A one-dimensional complex A₃B with contact forces

The real line holds three bosons A of mass 1 and charge −1 and one particle B of mass 1 and charge 6. H = Σpᵢ²/2mᵢ + Σgᵢⱼδ(xᵢ − xⱼ) over six pairs (ħ = 1), with the charges' products g(AA) = 1 and g(AB) = −6. Is A₃B stable, and where is the bottom E of its spectrum?

Decimal bounds, including those on the margin of stability, are rounded outwards (lower ones down, upper ones up). Percentages come from the printed bounds.

A pair of reduced mass μ has the cusp exp(−κ|x|), with κ = −μg: κ(AA) = −1 × 1/2 = −1/2 and κ(AB) = 6 × 1/2 = 3. So AB is bound at −½ × 3 × 6 = −9.

Hall–Post: the internal kinetic energy is the sum of the pairs' relative ones with weights (mᵢ + mⱼ)/4, and each weight divides that pair's energy. Dropping the AA repulsion leaves E ≥ −3 × 9/(1/2) = −54.

Barta: E is at least the least Hψ/ψ of any positive ψ. The product ψ of the six cusps cancels every δ, and decays in each gap at the rate a = Σκ of the pairs spanning it. With vᵢ = −∂ᵢ ln ψ/mᵢ, the two orderings up to reflection have
ordering | a | v | Hψ/ψ = −Σ½mv² | probability
AAAB | 2, 5, 9 | −2, −3, −4, 9 | −2 − 9/2 − 8 − 81/2 = −55 | 2/11
AABA | 2, 5, 2 | −2, −3, 3, 2 | −2 − 9/2 − 9/2 − 2 = −13 | 9/11
The least value, in AAAB, proves E ≥ −55. The probabilities go as 1/Πa, and averaging gives E ≤ −227/11 ≤ −20.6363.

The v need not be a gradient. Squaring ∂ᵢ + mᵢvᵢ proves E ≥ −max Σ½mv² whenever the separation speeds of two neighbours, before and after their exchange, add up to at least −2g: −2 for AA and 12 for AB. The optimum rounds to this, with v reversed and negated in mirror images.
ordering | v | Σ½mv²
AAAB | −1.04, −2.04, −3.04, 6.14 | 26.0922
AABA | −2.96, −3.96, 2.04, 4.86 | 26.1122
In AABA, for instance, AA has 2 × (−1) = −2, AB has 6 + 6 = 12 with ABAA and BA has 2.82 + 9.18 = 12 with AAAB. Hence E ≥ −26.1122.

For an upper bound, let the rate in a gap depend freely on the two groups that it separates: a = 3.1 for A–A₂B, 7.5 for B–A₃ and 5.8 for A₂–AB.
ordering | probability | v | Σ½mv² | contacts Σga
AAAB | 0.2925 | −3.1, −2.7, −1.7, 7.5 | 38.02 | 3.1 + 5.8 − 45 = −36.1
AABA | 0.7075 | −3.1, −2.7, 2.7, 3.1 | 16.90 | 3.1 − 34.8 − 18.6 = −50.3
The unrounded entries give E ≤ −23.0705, and sums of 3, 8 and 24 such functions, with identical particles told apart and then symmetrized, give −23.7166, −23.9105 and −23.9677 (0.68 s).

Against E ≤ −23.9677, relative gaps are 125% for Hall–Post, 129% for Barta and 8.9% for the unrounded v, whose bound is −26.1034 (4 ms). Dropping the AA repulsion lowers that to −30.375. Uncertified, the optimum's multipliers (and the trial state) give probability 0.558 (0.660) to AABA and 0.442 (0.340) to AAAB, while ⟨δ⟩ is 1.16 (1.51) for AA and 3.09 (2.92) for AB.

The same bound on the fragments gives thresholds of at least −17.8769 for A + A₂B, −9 for A₂ + AB and 0 for B + A₃. So A₃B is stable, by at least 6.0908, or about 25% of |E|.